Three-index inequalities that P, Q and G leave violated

Example 1: the azide ion, in 6-31G*

The azide ion (N₃⁻, SMILES [N-]=[N+]=[N-], with its heavy atoms numbered from the left). Its nuclei are fixed at these points, in Å:
N1 0 0 1.159
N2 0 0 0
N3 0 0 −1.159
We keep 16 electrons in 39 localized RHF/6-31G* orbitals, and freeze 6 core electrons. Filled in Hartree–Fock: 1 = sp(N1), 2 = σ(N1–N2), 3 = πx(N1–N2), 4 = πy(N1–N2), 5 = σ(N2–N3), 6 = πx(N2–N3), 7 = πy(N2–N3), 8 = sp(N3). Empty: 9 = σ*(N1–N2), 10 = πx*(N1–N2–N3), 11 = πy*(N1–N2–N3), 12 = σ*(N2–N3). Outer (empty, and beyond the valence shells): 13–21 = s, px, py, pz, dxy, dyz, dz², dxz, dx²−y² on N1; 22–30 = s, px, py, pz, dxy, dyz, dz², dxz, dx²−y² on N2; 31–39 = s, px, py, pz, dxy, dyz, dz², dxz, dx²−y² on N3.

H is the Hamiltonian in these orbitals, defined by its integrals rounded to doubles, and E₀ is its lowest singlet energy, in this finite basis and not the continuum. Energies are in millihartree, measured from the Hartree–Fock energy, rounded to −163.25913 hartree. Hartree–Fock means the solution that our iterations reach, which need not be the lowest. Bounds are proved, rounding errors included, and other numbers are only computed. The bounds are rounded outwards, and the windows between them come from the printed numbers. A solve can stop short of its optimum, usually by under 0.1 millihartree, so two solves of the same program can differ slightly.

A lower bound L comes from a semidefinite program that writes H − L as a sum of squares, plus terms that vanish at this electron number and spin. The P, Q and G conditions supply the squares O†O in which O is a sum of terms a_p a_q (P), of terms a†_p a†_q (Q), or of terms a†_p a_q and a constant (G). The T2′ condition supplies (C + u)†(C + u) + (C + v)(C + v)†, whose three-body parts cancel. Here C is a sum of cubic terms a†_p a_q a_r, and u and v are sums of single annihilators. The T1 condition supplies C†C + CC† with C a sum of terms a_p a_q a_r. For a singlet, T1 and T2′ each split by the spin of C, into a doublet and a quartet part. The quartet part of T2′ has no u or v, so it is plain T2. The dual program minimizes the energy over one- and two-electron density matrices that give the vanishing terms a zero mean and no allowed square a negative one. No real state need have these relaxed density matrices. A square's mean is a quadratic form in its coefficients, so each condition says that this form's matrix has no negative eigenvalue. To write it, we normal-order the terms with respect to Hartree–Fock, and count distinct products of spin-orbital operators as orthonormal.

An upper bound comes from a trial state, for which we try two or more choices of orbitals and starting point, suggested by a rough solve with the whole T2′ doublet, and keep the most promising. Apart from the bound, we compute the state's second-order perturbation correction, from a random sample of its terms if there are too many to sum.

A selected-CI trial state of about 1 million determinants in natural orbitals gives E₀ ≤ −503.8, and second-order perturbation theory would lower its energy by 15.3. P, Q and G give E₀ ≥ −680.4, so the window between the bounds is 176.6 wide.

We show by hand that no state has the relaxed density matrices of P, Q and G. Any C that is cubic in creators and annihilators has {C†, C} = C†C + CC† ≥ 0, and this anticommutator is at most a two-electron operator. To find short C that violate it, we take the terms that weigh most in the lowest eigenvectors of the T1 and T2 matrices, up to 900 for each spin and symmetry, and run a beam search over sums of up to four of them. Here are a few, picked for both violation and variety, with their coefficients rounded to integers. Spin orbitals are written as an orbital's number and a spin, n is a†a, and means are in thousandths. Everything is real, so ⟨{B†, A}⟩ = ⟨{A†, B}⟩.

Inequality 1 is of type T1, on 2 = σ(N1–N2), 5 = σ(N2–N3), 9 = σ*(N1–N2) and 12 = σ*(N2–N3).
Let A = a12↑ a9↑ a5↑ and B = a12↑ a9↑ a2↑.
{A†, A} = 1 − n5↑ − n9↑ − n12↑ + n5↑ n9↑ + n5↑ n12↑ + n9↑ n12↑
{B†, B} = 1 − n2↑ − n9↑ − n12↑ + n2↑ n9↑ + n2↑ n12↑ + n9↑ n12↑
{A†, B} = −a†5↑ a2↑ + n9↑ a†5↑ a2↑ + n12↑ a†5↑ a2↑
operator | trial state | relaxed
n5↑ | 986.95 | 983.27
n9↑ | 12.23 | 19.33
n12↑ | 12.23 | 19.33
n5↑ n9↑ | 11.19 | 14.95
n5↑ n12↑ | 5.29 | 6.73
n9↑ n12↑ | 0.25 | 2.11
a†5↑ a2↑ | 2.87 | 1.33
n9↑ a†5↑ a2↑ | 1.38 | 2.19
n12↑ a†5↑ a2↑ | 1.39 | 2.19
n2↑ | 986.95 | 983.27
n2↑ n9↑ | 5.28 | 6.73
n2↑ n12↑ | 11.19 | 14.95
At the relaxed density matrices:
⟨{A†, A}⟩ = 1000 − 983.27 − 19.33 − 19.33 + 14.95 + 6.73 + 2.11 = 1.86
⟨{B†, B}⟩ = 1000 − 983.27 − 19.33 − 19.33 + 6.73 + 14.95 + 2.11 = 1.86
⟨{A†, B}⟩ = −1.33 + 2.19 + 2.19 = 3.05
Take C = A − B. Then ⟨{C†, C}⟩ = 1.86 + 1.86 − 2·3.05 = −2.38.
That is negative, where the trial state gives 10.83. Imposing T1 on these triples of orbitals, with every choice of spins, raises the lower bound by 0.02.

Inequality 2 is of type T2, on 6 = πx(N2–N3), 7 = πy(N2–N3), 35 = outer dxy(N3) and 39 = outer dx²−y²(N3).
Let A = a†39↓ a39↑ a6↑, B = a†39↓ a35↑ a7↑ and D = a†35↓ a39↑ a7↑.
{A†, A} = n39↓ + n6↑ n39↑ − n6↑ n39↓ − n39↑ n39↓
{B†, B} = n39↓ + n7↑ n35↑ − n7↑ n39↓ − n35↑ n39↓
{D†, D} = n35↓ + n7↑ n39↑ − n7↑ n35↓ − n35↓ n39↑
{A†, B} = a†6↑ a†39↑ a35↑ a7↑
{A†, D} = −a†6↑ a†35↓ a39↓ a7↑
{B†, D} = −a†35↑ a†35↓ a39↓ a39↑
operator | trial state | relaxed
n39↓ | 2.10 | 3.68
n6↑ n39↑ | 1.08 | 1.21
n6↑ n39↓ | 1.67 | 2.11
n39↑ n39↓ | 0.49 | 2.20
a†6↑ a†39↑ a35↑ a7↑ | 0.70 | 1.11
a†6↑ a†35↓ a39↓ a7↑ | 0.06 | 0.04
n7↑ n35↑ | 1.08 | 1.21
n7↑ n39↓ | 1.67 | 2.11
n35↑ n39↓ | 0.11 | 0.23
a†35↑ a†35↓ a39↓ a39↑ | 0.49 | 2.03
n35↓ | 2.09 | 3.68
n7↑ n39↑ | 1.08 | 1.21
n7↑ n35↓ | 1.66 | 2.11
n35↓ n39↑ | 0.11 | 0.23
At the relaxed density matrices:
⟨{A†, A}⟩ = 3.68 + 1.21 − 2.11 − 2.20 = 0.58
⟨{B†, B}⟩ = 3.68 + 1.21 − 2.11 − 0.23 = 2.55
⟨{D†, D}⟩ = 3.68 + 1.21 − 2.11 − 0.23 = 2.55
⟨{A†, B}⟩ = 1.11
⟨{A†, D}⟩ = −0.04
⟨{B†, D}⟩ = −2.03
Take C = 4A − 3B − 2D. Then ⟨{C†, C}⟩ = 16·0.58 + 9·2.55 + 4·2.55 − 24·1.11 + 16·0.04 − 12·2.03 = −7.93.
That is negative, where the trial state gives 12.80. Imposing T2′ on these triples of orbitals, with every choice of spins and any u and v, raises the lower bound by less than 0.01.

Inequality 3 is of type T2, on 3 = πx(N1–N2), 4 = πy(N1–N2), 17 = outer dxy(N1) and 21 = outer dx²−y²(N1).
Let A = a†21↓ a21↑ a4↑, B = a†17↓ a17↑ a4↑, D = a†17↓ a21↑ a3↑ and F = a†21↓ a17↑ a3↑.
{A†, A} = n21↓ + n4↑ n21↑ − n4↑ n21↓ − n21↑ n21↓
{B†, B} = n17↓ + n4↑ n17↑ − n4↑ n17↓ − n17↑ n17↓
{D†, D} = n17↓ + n3↑ n21↑ − n3↑ n17↓ − n17↓ n21↑
{F†, F} = n21↓ + n3↑ n17↑ − n3↑ n21↓ − n17↑ n21↓
{A†, B} = −a†21↑ a†17↓ a21↓ a17↑
{A†, D} = −a†4↑ a†17↓ a21↓ a3↑
{A†, F} = a†4↑ a†21↑ a17↑ a3↑
{B†, D} = a†4↑ a†17↑ a21↑ a3↑
{B†, F} = −a†4↑ a†21↓ a17↓ a3↑
{D†, F} = −a†21↑ a†21↓ a17↓ a17↑
operator | trial state | relaxed
n21↓ | 2.10 | 3.68
n4↑ n21↑ | 1.08 | 1.21
n4↑ n21↓ | 1.67 | 2.11
n21↑ n21↓ | 0.49 | 2.20
a†21↑ a†17↓ a21↓ a17↑ | −0.11 | −0.18
a†4↑ a†17↓ a21↓ a3↑ | −0.06 | −0.03
a†4↑ a†21↑ a17↑ a3↑ | −0.70 | −1.11
n17↓ | 2.09 | 3.68
n4↑ n17↑ | 1.08 | 1.21
n4↑ n17↓ | 1.66 | 2.11
n17↑ n17↓ | 0.49 | 2.20
a†4↑ a†17↑ a21↑ a3↑ | 0.70 | 1.11
a†4↑ a†21↓ a17↓ a3↑ | 0.06 | 0.04
n3↑ n21↑ | 1.08 | 1.21
n3↑ n17↓ | 1.66 | 2.11
n17↓ n21↑ | 0.11 | 0.23
a†21↑ a†21↓ a17↓ a17↑ | 0.49 | 2.03
n3↑ n17↑ | 1.08 | 1.21
n3↑ n21↓ | 1.67 | 2.11
n17↑ n21↓ | 0.11 | 0.23
At the relaxed density matrices:
⟨{A†, A}⟩ = 3.68 + 1.21 − 2.11 − 2.20 = 0.58
⟨{B†, B}⟩ = 3.68 + 1.21 − 2.11 − 2.20 = 0.58
⟨{D†, D}⟩ = 3.68 + 1.21 − 2.11 − 0.23 = 2.55
⟨{F†, F}⟩ = 3.68 + 1.21 − 2.11 − 0.23 = 2.55
⟨{A†, B}⟩ = 0.18
⟨{A†, D}⟩ = 0.03
⟨{A†, F}⟩ = −1.11
⟨{B†, D}⟩ = 1.11
⟨{B†, F}⟩ = −0.04
⟨{D†, F}⟩ = −2.03
Take C = A − B + D + F. Then ⟨{C†, C}⟩ = 0.58 + 0.58 + 2.55 + 2.55 − 2·0.18 + 2·0.03 − 2·1.11 − 2·1.11 + 2·0.04 − 2·2.03 = −2.46.
That is negative, where the trial state gives 1.08. Imposing T2′ on these triples of orbitals, with every choice of spins and any u and v, raises the lower bound by 0.09.

Inequality 4 is of type T2, on 10 = πx*(N1–N2–N3), 11 = πy*(N1–N2–N3), 17 = outer dxy(N1) and 21 = outer dx²−y²(N1).
Let A = a†17↓ a17↑ a11↑, B = a†21↓ a21↑ a11↑, D = a†21↓ a17↑ a10↑ and F = a†17↓ a21↑ a10↑.
{A†, A} = n17↓ + n11↑ n17↑ − n11↑ n17↓ − n17↑ n17↓
{B†, B} = n21↓ + n11↑ n21↑ − n11↑ n21↓ − n21↑ n21↓
{D†, D} = n21↓ + n10↑ n17↑ − n10↑ n21↓ − n17↑ n21↓
{F†, F} = n17↓ + n10↑ n21↑ − n10↑ n17↓ − n17↓ n21↑
{A†, B} = −a†17↑ a†21↓ a17↓ a21↑
{A†, D} = −a†11↑ a†21↓ a17↓ a10↑
{A†, F} = a†11↑ a†17↑ a21↑ a10↑
{B†, D} = a†11↑ a†21↑ a17↑ a10↑
{B†, F} = −a†11↑ a†17↓ a21↓ a10↑
{D†, F} = −a†17↑ a†17↓ a21↓ a21↑
operator | trial state | relaxed
n17↓ | 2.09 | 3.68
n11↑ n17↑ | 0.12 | 1.10
n11↑ n17↓ | 0.34 | 2.07
n17↑ n17↓ | 0.49 | 2.20
a†17↑ a†21↓ a17↓ a21↑ | −0.11 | −0.18
a†11↑ a†21↓ a17↓ a10↑ | −0.26 | −0.62
a†11↑ a†17↑ a21↑ a10↑ | 0.07 | 0.31
n21↓ | 2.10 | 3.68
n11↑ n21↑ | 0.12 | 1.10
n11↑ n21↓ | 0.34 | 2.07
n21↑ n21↓ | 0.49 | 2.20
a†11↑ a†21↑ a17↑ a10↑ | −0.07 | −0.30
a†11↑ a†17↓ a21↓ a10↑ | 0.26 | 0.62
n10↑ n17↑ | 0.12 | 1.10
n10↑ n21↓ | 0.34 | 2.07
n17↑ n21↓ | 0.11 | 0.23
a†17↑ a†17↓ a21↓ a21↑ | 0.49 | 2.03
n10↑ n21↑ | 0.12 | 1.10
n10↑ n17↓ | 0.34 | 2.07
n17↓ n21↑ | 0.11 | 0.23
At the relaxed density matrices:
⟨{A†, A}⟩ = 3.68 + 1.10 − 2.07 − 2.20 = 0.51
⟨{B†, B}⟩ = 3.68 + 1.10 − 2.07 − 2.20 = 0.51
⟨{D†, D}⟩ = 3.68 + 1.10 − 2.07 − 0.23 = 2.48
⟨{F†, F}⟩ = 3.68 + 1.10 − 2.07 − 0.23 = 2.48
⟨{A†, B}⟩ = 0.18
⟨{A†, D}⟩ = 0.62
⟨{A†, F}⟩ = 0.31
⟨{B†, D}⟩ = −0.30
⟨{B†, F}⟩ = −0.62
⟨{D†, F}⟩ = −2.03
Take C = A − B − D − F. Then ⟨{C†, C}⟩ = 0.51 + 0.51 + 2.48 + 2.48 − 2·0.18 − 2·0.62 − 2·0.31 − 2·0.30 − 2·0.62 − 2·2.03 = −2.14.
That is negative, where the trial state gives 3.78. Imposing T2′ on these triples of orbitals, with every choice of spins and any u and v, raises the lower bound by 0.02.

Now we try longer operators. For each condition below we find the lowest eigenvector of its whole matrix at the relaxed density matrices of P, Q and G. We rank its cubic terms by their squared coefficient times their diagonal element's height above that eigenvalue. We take the highest, with every choice of spins on the same orbitals, and impose the condition on those alone, with any u and v for T2′. The eigenvalues are those of that smaller matrix, in thousandths. A negative eigenvalue is a violation, and any above −0.05 is shown as 0.

T1 doublet:
cubic terms | lowest eigenvalue | fifth | E₀ ≥ | gain
14 | 0 | 0 | −680.4 | 0.0
36 | −4.8 | 0 | −680.4 | 0.0
126 | −9.2 | 0 | −680.1 | 0.3
430 | −11.7 | −2.2 | −679.5 | 0.9
1370 | −12.8 | −5.0 | −677.6 | 2.8
19760 (all) | −13.1 | −9.8 | −664.5 | 15.9

T1 quartet:
cubic terms | lowest eigenvalue | fifth | E₀ ≥ | gain
10 | 0 | 0 | −680.4 | 0.0
30 | −2.6 | 0 | −680.3 | 0.1
100 | −3.6 | 0 | −680.0 | 0.4
300 | −4.4 | −1.3 | −679.6 | 0.8
1000 | −4.6 | −1.6 | −679.1 | 1.3
9139 (all) | −4.7 | −2.8 | −678.2 | 2.2

T2′ doublet:
cubic terms | lowest eigenvalue | fifth | E₀ ≥ | gain
16 | 0 | 0 | −680.4 | 0.0
46 | −5.6 | 0 | −680.3 | 0.1
152 | −21.8 | −4.6 | −678.4 | 2.0
480 | −29.9 | −9.6 | −674.7 | 5.7
1493 | −35.8 | −13.8 | −662.5 | 17.9
4411 | −38.5 | −17.9 | −638.0 | 42.4
59319 (all) | −39.2 | −32.8 | −526.4 | 154.0

Example 2: cis-diazene with its N2–N3 bond stretched to 1.80 Å, in 3-21G

The definitions and methods carry over from above, with every symbol now referring to this example.

cis-diazene (H₂N₂, SMILES [H]/N=N\[H], with its heavy atoms numbered from the left), with its N2–N3 bond stretched from 1.20 to 1.80 Å. Its nuclei are fixed at these points, in Å:
H1 0 −1.407 −0.799
N2 0 −0.9 0.114
N3 0 0.9 0.114
H4 0 1.407 −0.799
We keep 12 electrons in 20 localized RHF/3-21G orbitals, and freeze 4 core electrons. Filled in Hartree–Fock: 1 = σ(H1–N2), 2 = sp(N2), 3 = σ(N2–N3), 4 = πx(N2–N3), 5 = sp(N3), 6 = σ(N3–H4). Empty: 7 = σ*(H1–N2), 8 = σ*(N2–N3), 9 = πx*(N2–N3), 10 = σ*(N3–H4). Outer (empty, and beyond the valence shells): 11 = s on H1; 12–15 = s, px, py, pz on N2; 16–19 = s, px, py, pz on N3; 20 = s on H4.

Energies are in millihartree, measured from the Hartree–Fock energy, rounded to −109.14884 hartree.

A selected-CI trial state of about 1 million determinants in localized orbitals gives E₀ ≤ −352.3, and second-order perturbation theory would lower its energy by 0.30. P, Q and G give E₀ ≥ −417.9, so the window between the bounds is 65.6 wide.

Inequality 1 is of type T2, on 3 = σ(N2–N3), 4 = πx(N2–N3) and 8 = σ*(N2–N3).
Let A = a†4↓ a8↓ a3↑ and B = a†4↑ a8↑ a3↑.
{A†, A} = n4↓ − n3↑ n4↓ + n3↑ n8↓ − n4↓ n8↓
{B†, B} = n4↑ − n3↑ n4↑ + n3↑ n8↑ − n4↑ n8↑
{A†, B} = a†4↑ a†8↓ a4↓ a8↑
operator | trial state | relaxed
n4↓ | 794.8 | 801.7
n3↑ n4↓ | 763.0 | 765.4
n3↑ n8↓ | 26.1 | 37.0
n4↓ n8↓ | 46.0 | 67.1
a†4↑ a†8↓ a4↓ a8↑ | −3.8 | −11.8
n4↑ | 794.8 | 801.7
n3↑ n4↑ | 745.8 | 745.1
n3↑ n8↑ | 18.1 | 20.5
n4↑ n8↑ | 46.0 | 67.1
At the relaxed density matrices:
⟨{A†, A}⟩ = 801.7 − 765.4 + 37.0 − 67.1 = 6.2
⟨{B†, B}⟩ = 801.7 − 745.1 + 20.5 − 67.1 = 10.0
⟨{A†, B}⟩ = −11.8
Take C = A + B. Then ⟨{C†, C}⟩ = 6.2 + 10.0 − 2·11.8 = −7.4.
That is negative, where the trial state gives 25.4. Imposing T2′ on these triples of orbitals, with every choice of spins and any u and v, raises the lower bound by 0.04.

Inequality 2 is of type T1, on 4 = πx(N2–N3), 8 = σ*(N2–N3) and 9 = πx*(N2–N3).
Let A = a9↑ a8↑ a4↓ and B = a9↑ a4↑ a8↓.
{A†, A} = 1 − n8↑ − n9↑ − n4↓ + n8↑ n9↑ + n4↓ n8↑ + n4↓ n9↑
{B†, B} = 1 − n4↑ − n9↑ − n8↓ + n4↑ n9↑ + n4↑ n8↓ + n8↓ n9↑
{A†, B} = a†8↑ a†4↓ a8↓ a4↑
operator | trial state | relaxed
n8↑ | 72.5 | 87.4
n9↑ | 202.1 | 220.7
n4↓ | 794.8 | 801.7
n8↑ n9↑ | 18.9 | 23.4
n4↓ n8↑ | 42.2 | 55.4
n4↓ n9↑ | 18.2 | 34.7
a†8↑ a†4↓ a8↓ a4↑ | −3.8 | −11.8
n4↑ | 794.8 | 801.7
n8↓ | 72.5 | 87.4
n4↑ n9↑ | 12.0 | 32.8
n4↑ n8↓ | 42.2 | 55.4
n8↓ n9↑ | 36.3 | 46.1
At the relaxed density matrices:
⟨{A†, A}⟩ = 1000 − 87.4 − 220.7 − 801.7 + 23.4 + 55.4 + 34.7 = 3.7
⟨{B†, B}⟩ = 1000 − 801.7 − 220.7 − 87.4 + 32.8 + 55.4 + 46.1 = 24.5
⟨{A†, B}⟩ = −11.8
Take C = 2A + B. Then ⟨{C†, C}⟩ = 4·3.7 + 24.5 − 4·11.8 = −7.9.
That is negative, where the trial state gives 45.5. Imposing T1 on these triples of orbitals, with every choice of spins, raises the lower bound by 0.02.

Inequality 3 is of type T2, on 2 = sp(N2), 3 = σ(N2–N3), 4 = πx(N2–N3), 5 = sp(N3), 8 = σ*(N2–N3) and 9 = πx*(N2–N3).
Let A = a†4↓ a8↑ a3↑, B = a†9↓ a5↑ a3↑ and D = a†9↓ a3↑ a2↑.
{A†, A} = n4↓ + n3↑ n8↑ − n3↑ n4↓ − n4↓ n8↑
{B†, B} = n9↓ + n3↑ n5↑ − n3↑ n9↓ − n5↑ n9↓
{D†, D} = n9↓ + n2↑ n3↑ − n2↑ n9↓ − n3↑ n9↓
{A†, B} = −a†8↑ a†9↓ a4↓ a5↑
{A†, D} = a†8↑ a†9↓ a4↓ a2↑
{B†, D} = −n3↑ a†5↑ a2↑ + n9↓ a†5↑ a2↑
operator | trial state | relaxed
n4↓ | 794.84 | 801.74
n3↑ n8↑ | 18.14 | 20.48
n3↑ n4↓ | 763.01 | 765.38
n4↓ n8↑ | 42.21 | 55.35
a†8↑ a†9↓ a4↓ a5↑ | 20.81 | 30.37
a†8↑ a†9↓ a4↓ a2↑ | 20.81 | 30.37
n9↓ | 202.07 | 220.68
n3↑ n5↑ | 920.43 | 901.81
n3↑ n9↓ | 174.67 | 186.35
n5↑ n9↓ | 197.17 | 204.86
n3↑ a†5↑ a2↑ | 0.88 | 2.34
n9↓ a†5↑ a2↑ | 0.42 | 2.33
n2↑ n3↑ | 920.43 | 901.82
n2↑ n9↓ | 197.17 | 204.85
At the relaxed density matrices:
⟨{A†, A}⟩ = 801.74 + 20.48 − 765.38 − 55.35 = 1.49
⟨{B†, B}⟩ = 220.68 + 901.81 − 186.35 − 204.86 = 731.28
⟨{D†, D}⟩ = 220.68 + 901.82 − 204.85 − 186.35 = 731.30
⟨{A†, B}⟩ = −30.37
⟨{A†, D}⟩ = 30.37
⟨{B†, D}⟩ = −2.34 + 2.33 = −0.01
Take C = 20A + B − D. Then ⟨{C†, C}⟩ = 400·1.49 + 731.28 + 731.30 − 40·30.37 − 40·30.37 + 2·0.01 = −371.00.
That is negative, where the trial state gives 2941.44. Imposing T2′ on these triples of orbitals, with every choice of spins and any u and v, raises the lower bound by 0.05.

Inequality 4 is of type T2, on 3 = σ(N2–N3), 4 = πx(N2–N3) and 9 = πx*(N2–N3).
Let A = a†3↓ a9↓ a4↑, B = a†3↑ a9↑ a4↑ and D = a†3↓ a4↓ a9↑.
{A†, A} = n3↓ − n3↓ n4↑ + n4↑ n9↓ − n3↓ n9↓
{B†, B} = n3↑ − n3↑ n4↑ − n3↑ n9↑ + n4↑ n9↑
{D†, D} = n3↓ − n3↓ n9↑ + n4↓ n9↑ − n3↓ n4↓
{A†, B} = a†3↑ a†9↓ a3↓ a9↑
{A†, D} = a†4↑ a†9↓ a4↓ a9↑
{B†, D} = −a†4↑ a†3↓ a4↓ a3↑
operator | trial state | relaxed
n3↓ | 933.3 | 927.9
n3↓ n4↑ | 763.0 | 765.4
n4↑ n9↓ | 18.2 | 34.7
n3↓ n9↓ | 177.9 | 194.8
a†3↑ a†9↓ a3↓ a9↑ | −3.3 | −8.4
a†4↑ a†9↓ a4↓ a9↑ | 6.2 | 1.9
n3↑ | 933.3 | 927.9
n3↑ n4↑ | 745.8 | 745.1
n3↑ n9↑ | 177.9 | 194.8
n4↑ n9↑ | 12.0 | 32.8
a†4↑ a†3↓ a4↓ a3↑ | 17.2 | 20.3
n3↓ n9↑ | 174.7 | 186.3
n4↓ n9↑ | 18.2 | 34.7
n3↓ n4↓ | 745.8 | 745.1
At the relaxed density matrices:
⟨{A†, A}⟩ = 927.9 − 765.4 + 34.7 − 194.8 = 2.4
⟨{B†, B}⟩ = 927.9 − 745.1 − 194.8 + 32.8 = 20.8
⟨{D†, D}⟩ = 927.9 − 186.3 + 34.7 − 745.1 = 31.2
⟨{A†, B}⟩ = −8.4
⟨{A†, D}⟩ = 1.9
⟨{B†, D}⟩ = −20.3
Take C = 3A + 2B + D. Then ⟨{C†, C}⟩ = 9·2.4 + 4·20.8 + 31.2 − 12·8.4 + 6·1.9 − 4·20.3 = −34.6.
That is negative, where the trial state gives 141.6. Imposing T2′ on these triples of orbitals, with every choice of spins and any u and v, raises the lower bound by 0.01.

Inequality 5 is of type T1, on 1 = σ(H1–N2), 2 = sp(N2), 5 = sp(N3), 6 = σ(N3–H4) and 15 = outer pz(N2).
Let A = a15↑ a5↑ a2↑, B = a15↑ a6↑ a2↑, D = a15↑ a5↑ a1↑ and F = a15↑ a6↑ a1↑.
{A†, A} = 1 − n2↑ − n5↑ − n15↑ + n2↑ n5↑ + n2↑ n15↑ + n5↑ n15↑
{B†, B} = 1 − n2↑ − n6↑ − n15↑ + n2↑ n6↑ + n2↑ n15↑ + n6↑ n15↑
{D†, D} = 1 − n1↑ − n5↑ − n15↑ + n1↑ n5↑ + n1↑ n15↑ + n5↑ n15↑
{F†, F} = 1 − n1↑ − n6↑ − n15↑ + n1↑ n6↑ + n1↑ n15↑ + n6↑ n15↑
{A†, B} = −a†5↑ a6↑ + n2↑ a†5↑ a6↑ + n15↑ a†5↑ a6↑
{A†, D} = −a†2↑ a1↑ + n5↑ a†2↑ a1↑ + n15↑ a†2↑ a1↑
{A†, F} = a†2↑ a†5↑ a6↑ a1↑
{B†, D} = a†2↑ a†6↑ a5↑ a1↑
{B†, F} = −a†2↑ a1↑ + n6↑ a†2↑ a1↑ + n15↑ a†2↑ a1↑
{D†, F} = −a†5↑ a6↑ + n1↑ a†5↑ a6↑ + n15↑ a†5↑ a6↑
operator | trial state | relaxed
n2↑ | 986.03 | 963.45
n5↑ | 986.03 | 963.45
n15↑ | 3.19 | 4.34
n2↑ n5↑ | 972.33 | 930.84
n2↑ n15↑ | 1.16 | 0.88
n5↑ n15↑ | 3.06 | 2.42
a†5↑ a6↑ | 4.43 | 10.71
n2↑ a†5↑ a6↑ | 4.34 | 13.02
n15↑ a†5↑ a6↑ | 0.06 | 0.68
a†2↑ a1↑ | 4.43 | 10.71
n5↑ a†2↑ a1↑ | 4.34 | 13.02
n15↑ a†2↑ a1↑ | 1.07 | 1.20
a†2↑ a†5↑ a6↑ a1↑ | 0.03 | −1.85
n6↑ | 984.23 | 977.02
n2↑ n6↑ | 970.52 | 947.85
n6↑ n15↑ | 3.09 | 2.92
a†2↑ a†6↑ a5↑ a1↑ | 0.03 | −1.89
n6↑ a†2↑ a1↑ | 4.35 | 10.36
n1↑ | 984.23 | 977.02
n1↑ n5↑ | 970.52 | 947.85
n1↑ n15↑ | 2.18 | 2.45
n1↑ a†5↑ a6↑ | 4.35 | 10.36
n1↑ n6↑ | 968.72 | 961.42
At the relaxed density matrices:
⟨{A†, A}⟩ = 1000 − 963.45 − 963.45 − 4.34 + 930.84 + 0.88 + 2.42 = 2.90
⟨{B†, B}⟩ = 1000 − 963.45 − 977.02 − 4.34 + 947.85 + 0.88 + 2.92 = 6.84
⟨{D†, D}⟩ = 1000 − 977.02 − 963.45 − 4.34 + 947.85 + 2.45 + 2.42 = 7.91
⟨{F†, F}⟩ = 1000 − 977.02 − 977.02 − 4.34 + 961.42 + 2.45 + 2.92 = 8.41
⟨{A†, B}⟩ = −10.71 + 13.02 + 0.68 = 2.99
⟨{A†, D}⟩ = −10.71 + 13.02 + 1.20 = 3.51
⟨{A†, F}⟩ = −1.85
⟨{B†, D}⟩ = −1.89
⟨{B†, F}⟩ = −10.71 + 10.36 + 1.20 = 0.85
⟨{D†, F}⟩ = −10.71 + 10.36 + 0.68 = 0.33
Take C = 3A − 2B − 2D + F. Then ⟨{C†, C}⟩ = 9·2.90 + 4·6.84 + 4·7.91 + 8.41 − 12·2.99 − 12·3.51 − 6·1.85 − 8·1.89 − 4·0.85 − 4·0.33 = −15.43.
That is negative, where the trial state gives 13.70. Imposing T1 on these triples of orbitals, with every choice of spins, raises the lower bound by less than 0.01.

Now we try longer operators.

T1 doublet:
cubic terms | lowest eigenvalue | fifth | E₀ ≥ | gain
13 | −12.6 | 0 | −417.8 | 0.1
37 | −15.4 | 0 | −417.6 | 0.3
126 | −18.6 | −0.4 | −417.1 | 0.8
385 | −19.5 | −4.7 | −415.4 | 2.5
2660 (all) | −19.7 | −9.6 | −402.7 | 15.2

T1 quartet:
cubic terms | lowest eigenvalue | fifth | E₀ ≥ | gain
10 | −3.0 | 0 | −417.9 | 0.0
30 | −4.2 | 0 | −417.9 | 0.0
100 | −4.9 | 0 | −417.8 | 0.1
300 | −5.1 | −1.2 | −417.7 | 0.2
1140 (all) | −5.1 | −4.1 | −416.3 | 1.6

T2 quartet:
cubic terms | lowest eigenvalue | fifth | E₀ ≥ | gain
10 | −6.4 | 0 | −417.8 | 0.1
30 | −12.6 | 0 | −417.5 | 0.4
100 | −16.5 | −0.9 | −416.8 | 1.1
300 | −17.9 | −4.4 | −414.6 | 3.3
1000 | −18.4 | −7.4 | −407.7 | 10.2
3800 (all) | −18.4 | −11.4 | −397.2 | 20.7

T2′ doublet:
cubic terms | lowest eigenvalue | fifth | E₀ ≥ | gain
12 | −24.7 | 0 | −417.6 | 0.3
40 | −33.2 | 0 | −417.1 | 0.8
152 | −41.5 | −0.6 | −415.7 | 2.2
418 | −45.4 | −6.3 | −412.6 | 5.3
1371 | −47.0 | −11.9 | −401.4 | 16.5
8000 (all) | −47.2 | −32.4 | −356.5 | 61.4